Which operators carry a lower bound: two C–N π bonds and two lone pairs of glycolonitrile with its C3–N bond stretched to 1.35 Å

Glycolonitrile (C₂H₃NO, SMILES OCC#N, with its heavy atoms numbered from the left), with its C3–N bond stretched from 1.14 to 1.35 Å. We keep 8 electrons in 6 atom-centred combinations of RHF/6-31G orbitals, and freeze the other 22. They are 1 = sp(O), 2 = sp(N), 3 = p(C3), 4 = p(N), 5 = p′(C3), 6 = p′(N).

Let a_p and b_p remove an up and a down electron from orbital p, and E_pq = a_p†a_q + b_p†b_q. Then H = Σ h_pq E_pq + ½ Σ (pq|rs) (E_pq E_rs − δ_qr E_ps) is defined by these rounded integrals, with h_pq = h_qp and (pq|rs) = (qp|rs) = (rs|pq). Any others are set to zero. That can drop small repulsion integrals. With that and the rounding, this H is only a model of the active space. Energies are in millihartree.
h11 = −2584, h22 = −3528, h33 = −2545, h44 = −3281, h55 = −2518, h66 = −3272, h12 = 4, h13 = −17, h14 = 15, h15 = 9, h16 = 1, h23 = 1, h24 = 10, h25 = 1, h26 = −2, h34 = −77, h35 = 5, h36 = −1, h45 = −2, h46 = 2, h56 = −86
(11|11) = 896, (11|22) = 129, (11|33) = 201, (11|44) = 140, (11|55) = 198, (11|66) = 139, (22|22) = 759, (22|33) = 293, (22|44) = 659, (22|55) = 293, (22|66) = 658, (33|33) = 616, (33|44) = 338, (33|55) = 551, (33|66) = 330, (44|44) = 715, (44|55) = 331, (44|66) = 641, (55|55) = 615, (55|66) = 338, (66|66) = 712
(23|23) = 2, (24|24) = 112, (25|25) = 2, (26|26) = 112, (34|34) = 5, (35|35) = 32, (46|46) = 36, (56|56) = 5
(11|13) = −8, (11|14) = −4, (11|24) = −4, (11|34) = −3, (11|56) = −4, (22|14) = 2, (22|34) = −22, (22|56) = −20, (33|13) = 2, (33|34) = −13, (33|56) = −11, (44|14) = 2, (44|34) = −18, (44|56) = −14, (55|13) = 2, (55|34) = −12, (55|56) = −12, (66|14) = 2, (66|16) = −2, (66|34) = −16, (66|56) = −15
(23|24) = −9, (25|26) = −9, (34|56) = 4, (35|46) = 4

E₀ is the lowest energy of this finite-basis H for 8 electrons with total spin 0. ⟨H⟩ is linear in the moments γ_pq = ⟨E_pq⟩ and Γ(pq|rs) = ⟨E_pq E_rs⟩ − δ_qr γ_ps, the spin-free one- and two-electron reduced density matrices (RDMs). As H is real, we can take the state to be real, with γ_pq = γ_qp and Γ(pq|rs) = Γ(rs|pq) = Γ(qp|sr). Minimizing ⟨H⟩ over all values of the moments that meet a chosen set of necessary conditions is a semidefinite program, and gives a lower bound (the variational 2-RDM method, or bootstrap).

Our operators are the excitations E_pq, the triplet excitations M_pq = √6 b_p†a_q, the singlet pairs S_pq = b_q a_p + b_p a_q, the triplet pairs T_pq = √6 a_q a_p, the hole pairs S† and T†, and c_p = √2 a_p and c†. The square roots only clear fractions. Averaging a state over all directions of its spin leaves γ and Γ unchanged, so we always do so, for trial states too. Then γ and Γ determine the averages of our operators' products. Normal ordering gives
⟨E_pq†E_rs⟩ = δ_pr γ_qs + Γ(qp|rs)
⟨M_pq†M_rs⟩ = 3δ_pr γ_qs − Γ(qp|rs) − 2Γ(qs|rp)
⟨S_pq†S_rs⟩ = Γ(pr|qs) + Γ(ps|qr)
For holes, add 2δ_pq w_rs + 2δ_rs w_pq − δ_ps w_rq − δ_rq w_ps to each Γ(pq|rs), where w = δ − γ.

The N-representability conditions that we impose are:
- Sum rules, two for the number of electrons and one for the total spin: R = Σ γ_pp − 8, R_pq = Σ_r Γ(pq|rr) − 7γ_pq and V_pq = Σ_r Γ(pr|rq) + 2γ_pq are zero.
- Box bounds: 0 ≤ γ_pp ≤ 2, 0 ≤ Γ(pp|qq) ≤ 4, and any other γ is within ±1 and Γ within ±2.
- ⟨A†A⟩ ≥ 0 for each single operator A above.
- The square O†O has ⟨O†O⟩ ≥ 0 for every real combination O of the operators in a chosen basis, so that their moment matrix ⟨A†B⟩ is positive semidefinite. It has a block for each type of operator, and the constant 1 counts as type E. Complete blocks give the P (S, T), Q (S†, T†) and G (E, M) conditions.

This H is small enough to diagonalize, so we do that first. To make a trial state, we take the main kets of the exact lowest state, and optimize and round their amplitudes. This trial state, which we don't normalize, gives an upper bound. In its kets, pq creates the singlet pair a_p†b_q† + a_q†b_p†, and pp creates a_p†b_p†.
ψ = 50|11 22 34 56⟩ + 38|11 22 34 66⟩ + 37|11 22 33 66⟩ + 36|11 22 44 56⟩ + 33|11 22 44 55⟩ + 26|11 22 33 56⟩ + 25|11 22 34 55⟩ + 17|11 22 44 66⟩ + 8|11 22 33 55⟩ + 6|11 22 35 46⟩ − 4|11 33 44 66⟩ − 4|11 44 55 66⟩ − 3|11 22 33 44⟩ − 3|11 33 44 56⟩ − 3|11 34 55 66⟩ + 2|13 22 44 56⟩ − 2|14 22 33 56⟩ − 2|14 22 33 66⟩ + |13 22 44 55⟩ + |13 22 44 66⟩
Its energy is U ≈ −14663.082, and its correlation energy, counted from the determinant of its most occupied natural orbitals, is 107. The orbitals hold 2.00, 1.99, 0.94, 1.06, 0.89 and 1.11 electrons, each rounded separately. By the gap we mean U minus the lower bound, and by a gain or loss a rise or fall of the lower bound. We also use E₀ to judge our progress and decide when to stop.

We start with all 157 operators in the basis. The bound is then −14669.06, and the gap is 5.98. Adding the T1 and T2 conditions as well, ⟨O†O + OO†⟩ ≥ 0 for every cubic O, would leave 2.411. The question is which of our operators the bound needs, if we let the gap grow to a limit of about 49.5. Choices are made before rounding, and ties or very near ties are broken arbitrarily. Gains, losses and computed bounds follow from the rounded gaps, so a very small gain or loss shows as zero. Moments, matrix entries, weights and other diagnostics are each rounded from unrounded values, so they can disagree in the last digits, or show as zero when small. Numbers are computed in floating point unless they are called proved. Proved bounds are rounded outwards, and the windows between them come from the printed numbers, as do percentages. By the minimizer we mean the optimal moments, taken near their analytic centre if they aren't unique.

Leaving aside the smallest blocks:
block | operators | gap without it | gap with no other block
E | 37 | 288.6 | 91.2
M | 36 | 8.75 | 396
S | 21 | 7.05 | 825
S† | 21 | 19.47 | 592
T | 15 | 5.98 | 1515
T† | 15 | 6.51 | 1400

The dual solution is a certificate: it writes ⟨H⟩ as the bound plus nonnegative terms, such as weighted squares. A term's slack is its value in ψ, so the slacks add up to the gap and show where the bound, or ψ, falls short. In a tight certificate, an operator's square can therefore have a large weight only if the operator nearly annihilates ψ. A certificate's split into squares isn't unique, so squares that we quote in different places can come from different splits.

These are some of the certificate's main squares:
weight | operator | slack
218 | E66 + 0.62 E22 + 0.61 E44 − 2.52 + … | 2.2
199 | M44 + 0.99 M66 + 0.82 M11 + 0.81 M55 + … | 0.1
91 | E44 − 0.54 E43 − 0.51 E33 − 0.83 + … | 1.3
63 | E46 − 0.48 E45 + 0.37 E36 − 0.28 + … | 0.5
62 | E64 − 0.44 E63 + 0.35 E54 − 0.3 E35 + … | 0.4
The sum M55 + M66 is √6 times the spin-lowering operator of p′(C3) and p′(N) together, whose spins largely cancel: its square averages to 0.043 in ψ, against 1.9 for M66 alone.
The operator E44 − 1.1 E43 takes an electron from the antibonding combination of p(N) and p(C3), φ4 − 1.1φ3 (where φ_p is orbital p), which holds only 0.11 electrons. So its square averages to only 0.34 in ψ, against 1.5 for E44 alone.
The operator E46 − 1.1 E45 takes an electron from the antibonding combination of p′(N) and p′(C3), φ6 − 1.1φ5, which holds only 0.10 electrons. So its square averages to only 0.11 in ψ, against 0.50 for E46 alone.

Losses from leaving out sum rules instead: the R_pp → 0.00; the other R_pq → 0.00; the spin rules → 0.10; all but R → 0.52.

We first remove the whole of blocks T, c and c†, which leaves a gap of 5.98. We then try removing each operator in turn, and drop E11, E13, E15, E16, E21, E23, E24, E25, E26, E31, E32, E42, E51, E52, E61, E62, M21, M22, M24, M25, M26, M31, M51, M61, S11, S12, S13, S14, S15, S16, S23, S24, S25, S26, S35, S36, S45, S46, S11†, S12†, S13†, S14†, S15†, S23†, S35†, S45†, S46†, T12†, T13†, T14†, T15†, T16†, T23†, T24†, T25†, T26†, T35†, T36†, T45† and T46†, which add little. That leaves a gap of 6.20. From here we remove one operator at a time. Removing an operator is like adding an infinite ε to its diagonal entry in the moment matrix. As ε grows, the bound falls at the rate Z, the operator's diagonal entry in the certificate's Gram matrix. But Z shrinks as other operators take over, at first over the range r = −Z/(dZ/dε). So Zr is a rough guide to the loss. It is usually too low, and far too low if the others can't take over fully. One extra solve gives Z and r for every operator, from the interior-point solver's Hessian on the central path at a barrier weight of gap/200. The first time, we try every removal by solving again. After that we try the four with the least Zr, five at random, and those that lost least when last tried. We take the one that loses least, and the tables show it with a random sample of the others that we tried.

Next we remove these, with the gap after each: S36† → 6.24; S16† → 6.24; M64 → 6.31; M54 → 6.37; M63 → 6.45; M41 → 6.55; S66 → 6.74.

With 63 operators left, the gap is 6.74. We try 15 removals, and show 7.
operator | Z | r | Zr | loss
1 | 3485 | 0.000076 | 0.26 | 0.68
E12 | 9.0 | 0.0064 | 0.058 | 8.18
M23 | 4.0 | 0.010 | 0.040 | 2.02
M52 | 0.071 | 1.0 | 0.071 | 5.13
M62 | 0.069 | 0.62 | 0.043 | 1.59
S22 | 0.059 | 2.1 | 0.12 | 0.17
S22† | 227 | 0.13 | 30 | 292.2
We remove S22, which takes a singlet pair from sp(N).

With 62 operators left, the gap is 6.91. We try 12 removals, and show 6.
operator | Z | r | Zr | loss
E33 | 87 | 0.0021 | 0.18 | 0.39
M23 | 4.6 | 0.010 | 0.046 | 2.02
M42 | 0.19 | 0.26 | 0.049 | 0.65
M62 | 0.071 | 0.61 | 0.043 | 1.55
S44 | 2.5 | 0.095 | 0.24 | 0.35
S25† | 7.3 | 0.010 | 0.073 | 1.34
We remove S44, which takes a singlet pair from p(N).
The new minimizer has Γ(34|34) = 0.259 (0.277 in ψ; coefficient 5 in ⟨H⟩, counting every term with this moment) and Γ(33|34) = 0.413 (0.407 in ψ; coefficient −26 in ⟨H⟩). For A = S34, B = S33, C = S44 and D = S55,
⟨A†A⟩ = Γ(33|44) + Γ(34|43) = 1.336
⟨A†B⟩ = 2Γ(33|34) = 0.826, ⟨B†B⟩ = 2Γ(33|33) = 0.553
⟨A†C⟩ = 2Γ(34|44) = 0.966, ⟨B†C⟩ = 2Γ(34|34) = 0.517, ⟨C†C⟩ = 2Γ(44|44) = 0.775
⟨A†D⟩ = 2Γ(35|45) = −0.004, ⟨B†D⟩ = 2Γ(35|35) = −0.067, ⟨C†D⟩ = 2Γ(45|45) = −0.04, ⟨D†D⟩ = 2Γ(55|55) = 0.46
So O = A − 0.9B − 0.7C − 0.2D has ⟨O†O⟩ = −0.039, against 0.041 in ψ.

With 61 operators left, the gap is 7.26. We try 12 removals, and show 7.
operator | Z | r | Zr | loss
E33 | 86 | 0.0021 | 0.18 | 0.31
E54 | 11 | 0.19 | 2.1 | 4.43
E55 | 56 | 0.0024 | 0.13 | 0.29
E63 | 15 | 0.16 | 2.4 | 3.08
M16 | 56 | 0.012 | 0.67 | 25.2
M23 | 5.8 | 0.0090 | 0.052 | 2.02
M62 | 0.074 | 0.62 | 0.046 | 1.51
We remove E55, which counts the electrons in p′(C3). That makes the constant matter more: its loss rises from 0.67 to 119.3.

Next we remove these, with the gap after each: E33 → 7.99; M42 → 8.62; S24† → 9.14.

With 57 operators left, the gap is 9.14. We try 12 removals, and show 8.
operator | Z | r | Zr | loss
E35 | 12 | 0.021 | 0.25 | 0.96
E53 | 7.3 | 0.021 | 0.15 | 0.78
M33 | 68 | 0.015 | 1.0 | 15.89
M46 | 3.1 | 0.11 | 0.34 | 0.88
M62 | 0.094 | 0.63 | 0.059 | 3.94
S25† | 7.4 | 0.015 | 0.11 | 1.31
S44† | 5.7 | 0.15 | 0.86 | 222.7
T34† | 18 | 0.041 | 0.74 | 0.97
We remove E53, which moves an electron from p(C3) to p′(C3).
The new minimizer has Γ(14|46) = −0.016 (0.000 in ψ; coefficient 0 in ⟨H⟩), Γ(14|35) = −0.012 (0.000 in ψ; coefficient 0 in ⟨H⟩), γ44 = 1.058 (1.063 in ψ), γ33 = 0.949, Γ(14|41) = −1.052, Γ(35|53) = −0.436, Γ(35|64) = −0.472 and Γ(46|64) = −0.617. For O = E14 + 0.8 E64 + 0.7 E53,
⟨O†O⟩ = [γ44 + Γ(14|41)] + 0.64[γ44 + Γ(46|64)] + 0.49[γ33 + Γ(35|53)] + 1.6Γ(14|46) + 1.4Γ(14|35) + 1.12Γ(35|64) = 0.006 + 0.282 + 0.251 − 0.026 − 0.017 − 0.529 = −0.033, against 0.010 in ψ.

Next we remove these, with the gap after each: T34† → 10.47; T56† → 10.47.

With 54 operators left, the gap is 10.47. We try 12 removals, and show 7.
operator | Z | r | Zr | loss
E14 | 54 | 0.0053 | 0.29 | 13.32
E35 | 26 | 0.093 | 2.4 | 6.22
M46 | 3.4 | 0.10 | 0.34 | 1.00
M62 | 0.11 | 0.61 | 0.067 | 3.95
S56 | 2.7 | 0.21 | 0.57 | 0.55
S33† | 3.0 | 0.11 | 0.33 | 0.73
S66† | 11 | 0.11 | 1.2 | 223.2
We remove S56, which takes a singlet pair from p′(C3) and p′(N).
The new minimizer has Γ(55|55) = 0.206 (0.24 in ψ), Γ(35|35) = −0.066 (−0.01 in ψ; coefficient 32 in ⟨H⟩), Γ(33|33) = 0.29, Γ(35|36) = −0.01, Γ(55|56) = 0.384, Γ(55|66) = 0.65 and Γ(56|65) = 0.64. For O = S55 − 0.6 S56 + 0.2 S33,
⟨O†O⟩ = 2Γ(55|55) + 0.36[Γ(55|66) + Γ(56|65)] + 0.08Γ(33|33) − 2.4Γ(55|56) + 0.8Γ(35|35) − 0.48Γ(35|36) = 0.412 + 0.464 + 0.023 − 0.922 − 0.053 + 0.005 = −0.071, against 0.073 in ψ.

Next we remove these, with the gap after each: S33† → 11.66; M46 → 12.38; S25† → 13.55; E41 → 14.81.

With 49 operators left, the gap is 14.81. We try 13 removals, and show 6.
operator | Z | r | Zr | loss
E36 | 10 | 0.23 | 2.3 | 2.95
E46 | 59 | 0.26 | 15 | 6.75
M45 | 7.0 | 0.43 | 3.0 | 6.95
M56 | 5.3 | 0.37 | 2.0 | 9.12
M65 | 6.1 | 0.14 | 0.85 | 3.19
S22† | 202 | 0.16 | 32 | 523
We remove E36, which moves an electron from p′(N) to p(C3).
The new minimizer has Γ(45|46) = 0.11 (−0.01 in ψ; coefficient 0 in ⟨H⟩) and Γ(46|64) = −0.67 (−0.61 in ψ; coefficient 36 in ⟨H⟩). For A = E46, B = E36, C = E45 and D = E54,
⟨A†A⟩ = γ66 + Γ(46|64) = 0.45
⟨A†B⟩ = Γ(36|64) = −0.51, ⟨B†B⟩ = γ66 + Γ(36|63) = 0.67
⟨A†C⟩ = γ56 + Γ(45|64) = 0.44, ⟨B†C⟩ = Γ(36|54) = −0.27, ⟨C†C⟩ = γ55 + Γ(45|54) = 0.52
⟨A†D⟩ = Γ(45|46) = 0.11, ⟨B†D⟩ = Γ(36|45) = 0.17, ⟨C†D⟩ = Γ(45|45) = −0.10, ⟨D†D⟩ = γ44 + Γ(45|54) = 0.68
So O = A + 0.5B − 0.5C − 0.3D has ⟨O†O⟩ = −0.15, against 0.067 in ψ.

With 48 operators left, the gap is 17.76. We try 11 removals, and show 6.
operator | Z | r | Zr | loss
E45 | 3.5 | 0.10 | 0.35 | 1.28
E65 | 31 | 0.53 | 16 | 16.3
M13 | 63 | 0.020 | 1.3 | 59.1
M62 | 0.16 | 0.73 | 0.12 | 4.63
S33 | 15 | 0.27 | 4.1 | 7.53
S26† | 61 | 0.0026 | 0.16 | 3.87
We remove E45, which moves an electron from p′(C3) to p(N).
The new minimizer has Γ(45|46) = 0.16 (−0.01 in ψ; coefficient 0 in ⟨H⟩) and Γ(46|46) = −0.11 (−0.01 in ψ; coefficient 36 in ⟨H⟩). For A = E45, B = E46, C = E64 and D = E63,
⟨A†A⟩ = γ55 + Γ(45|54) = 0.52
⟨A†B⟩ = γ56 + Γ(45|64) = 0.45, ⟨B†B⟩ = γ66 + Γ(46|64) = 0.45
⟨A†C⟩ = Γ(45|46) = 0.16, ⟨B†C⟩ = Γ(46|46) = −0.11, ⟨C†C⟩ = γ44 + Γ(46|64) = 0.38
⟨A†D⟩ = Γ(36|45) = 0.00, ⟨B†D⟩ = Γ(36|46) = 0.03, ⟨C†D⟩ = γ34 + Γ(36|64) = 0.37, ⟨D†D⟩ = γ33 + Γ(36|63) = 0.51
So O = A − B − C + 0.6D has ⟨O†O⟩ = −0.39, against 0.23 in ψ.

With 47 operators left, the gap is 19.04. We try 11 removals, and show 7.
operator | Z | r | Zr | loss
E14 | 52 | 0.012 | 0.62 | 44.6
E63 | 12 | 0.32 | 3.8 | 5.01
M16 | 31 | 0.065 | 2.0 | 50.4
M44 | 56 | 0.012 | 0.67 | 15.4
M52 | 0.17 | 1.0 | 0.17 | 5.96
M62 | 0.18 | 0.69 | 0.12 | 4.64
S26† | 58 | 0.0030 | 0.17 | 3.82
We remove S26†, which puts a singlet pair into sp(N) and p′(N).
The new minimizer has γ26 = 1 (0.00 in ψ; coefficient −4 in ⟨H⟩), γ22 = 1.99, γ66 = 1.11, Γ(22|22) = 1.99, Γ(22|26) = 0.00, Γ(22|66) = 2.22 and Γ(26|62) = −1.11. For O = S22† + S26†,
⟨O†O⟩ = [4 − 4γ22 + 2Γ(22|22)] + [2 − γ22 − γ66 + Γ(22|66) + Γ(26|62)] + 2[2Γ(22|26) − 2γ26] = 0.02 + 0.01 − 4.00 = −3.97, against 0.01 in ψ.

With 46 operators left, the gap is 22.86. We try 11 removals, and show 7.
operator | Z | r | Zr | loss
1 | 3918 | 0.018 | 71 | 371
E12 | 8.6 | 0.017 | 0.15 | 16.6
M13 | 60 | 0.021 | 1.3 | 60.1
M23 | 8.3 | 0.046 | 0.38 | 10.3
M33 | 37 | 0.012 | 0.44 | 16.7
M62 | 0.24 | 0.71 | 0.17 | 0.85
S34 | 5.8 | 0.40 | 2.3 | 4.74
We remove M62, which moves an electron from sp(N) to p′(N) and flips its spin.
The new minimizer has Γ(16|22) = −2 (0.00 in ψ; coefficient 0 in ⟨H⟩) and Γ(23|36) = 1.19 (0.00 in ψ; coefficient 0 in ⟨H⟩). For A = M62, B = M12 and C = M33,
⟨A†A⟩ = 3γ22 − 2Γ(22|66) − Γ(26|62) = 2.66
⟨A†B⟩ = −Γ(12|26) − 2Γ(16|22) = 3.00, ⟨B†B⟩ = 3γ22 − 2Γ(11|22) − Γ(12|21) = 0.02
⟨A†C⟩ = −2Γ(23|36) − Γ(26|33) = −4.25, ⟨B†C⟩ = −Γ(12|33) − 2Γ(13|32) = 0.08, ⟨C†C⟩ = 3γ33 − 3Γ(33|33) = 1.99
So O = A − 0.9B + 0.8C has ⟨O†O⟩ = −8.4, against 3.9 in ψ.

Next we remove S34, which leaves a gap of 28.42.

With 44 operators left, the gap is 28.42. We try 12 removals, and show 9.
operator | Z | r | Zr | loss
E14 | 47 | 0.014 | 0.66 | 44.3
E34 | 21 | 0.53 | 11 | 12.3
E63 | 9.2 | 0.31 | 2.9 | 4.2
M23 | 7.5 | 0.044 | 0.33 | 10.6
M33 | 31 | 0.011 | 0.34 | 15.7
M44 | 54 | 0.010 | 0.54 | 11.6
M53 | 0.31 | 2.3 | 0.71 | 8.6
S34† | 1.3 | 0.24 | 0.31 | 35.5
S55† | 10 | 0.25 | 2.5 | 8.7
We remove E63, which moves an electron from p(C3) to p′(N).
The new minimizer has Γ(35|36) = −0.43 (−0.01 in ψ; coefficient 0 in ⟨H⟩). For A = E63, B = E35 and C = E64,
⟨A†A⟩ = γ33 + Γ(36|63) = 0.56
⟨A†B⟩ = Γ(35|36) = −0.43, ⟨B†B⟩ = γ55 + Γ(35|53) = 0.35
⟨A†C⟩ = γ34 + Γ(36|64) = 0.40, ⟨B†C⟩ = Γ(35|46) = 0.07, ⟨C†C⟩ = γ44 + Γ(46|64) = 0.33
So O = A + 0.9B − 0.9C has ⟨O†O⟩ = −0.50, against 0.41 in ψ.

Next we remove M65, which leaves a gap of 35.6.

With 42 operators left, the gap is 35.6. We try 14 removals, and show 9.
operator | Z | r | Zr | loss
E14 | 51 | 0.027 | 1.4 | 43.5
E46 | 11 | 0.40 | 4.4 | 9.0
E54 | 4.4 | 0.31 | 1.4 | 8.3
M23 | 6.9 | 0.048 | 0.33 | 10.6
M33 | 27 | 0.015 | 0.41 | 17.2
M52 | 0.10 | 5.3 | 0.53 | 5.9
M53 | 0.25 | 1.6 | 0.40 | 7.8
S33 | 6.5 | 1.5 | 10 | 7.7
S55 | 9.0 | 1.2 | 11 | 7.7
We remove M52, which moves an electron from sp(N) to p′(C3) and flips its spin.
The new minimizer has Γ(15|22) = −2 (0.00 in ψ; coefficient 0 in ⟨H⟩), γ22 = 2.00, Γ(11|22) = 3.98, Γ(12|21) = −1.99, Γ(12|25) = 1.00, Γ(22|55) = 1.77 and Γ(25|52) = −0.88. For O = M12 − 0.6 M52,
⟨O†O⟩ = [3γ22 − 2Γ(11|22) − Γ(12|21)] + 0.36[3γ22 − 2Γ(22|55) − Γ(25|52)] + 1.2[Γ(12|25) + 2Γ(15|22)] = 0.03 + 1.20 − 3.60 = −2.37, against 1.2 in ψ.

Next we remove these, with the gap after each: S33 → 49.2; S55 → 49.2.

Every removal that we try now would take the gap past our limit, so we stop. A check of all the removals shows that the cheapest, of M44, would raise it to 57.6. We end with these 39 operators, for which the bound is −14712.3 and the gap is 49.2:
Block E: 1, E12, E14, E22, E34, E35, E43, E44, E46, E54, E56, E64, E65, E66
Block M: all but M21, M22, M24, M25, M26, M31, M41, M42, M46, M51, M52, M54, M61, M62, M63, M64 and M65
Block S†: S22†, S34†, S44†, S55†, S56†, S66†

Losses don't add. Two operators that can stand in for each other lose more together than the sum, and two that need each other lose less. We try a random 40 of the 462 pairs that share an orbital or a block. These are the three that lose most relative to the sum, the two that lose least, and two more at random:
A | B | without A | without B | without both
E12 | M11 | 16.7 | 48.6 | 65.0
E14 | M14 | 43.5 | 40.1 | 112.5
E22 | E66 | 185.4 | 420 | 442
E65 | M16 | 12.6 | 63.5 | 115.4
E65 | M36 | 12.6 | 31.2 | 83.1
M11 | M35 | 48.6 | 79.2 | 119.3
S55† | S56† | 18.9 | 53.4 | 57.5

The sum-of-squares certificate for the conditions that we chose, rounded to rational numbers and verified in exact arithmetic, proves E₀ ≥ −14712.3. These are some of its main squares:
weight | operator | slack
335 | E66 + 0.8 E44 + 0.77 E22 − 3.47 + … | 5.2
143 | M44 + 0.88 M11 + 0.85 M55 + 0.81 M66 + … | 0.3
90 | E44 + 0.49 E22 − 0.45 E43 − 1.97 + … | 1.1
31 | M35 + 0.74 M45 − 0.46 M36 − 0.17 M53 + … | 3.8
21 | S56† + 0.86 S66† + 0.73 S55† + 0.11 S44† + … | 0.5
20 | E35 + 0.85 E46 − 0.39 E54 + 0.19 + … | 2.2
The sum M55 + M66 is √6 times the spin-lowering operator of p′(C3) and p′(N) together, whose spins largely cancel: its square averages to 0.043 in ψ, against 1.9 for M55 alone.

With the trial state, we have proved −14712.3 ≤ E₀ ≤ −14663.0, a window of 49.3, or 46% of ψ's correlation energy. Our earlier diagonalization gave E₀ ≈ −14663.9, so the lower bound is off by 48.4 and the upper by 0.9.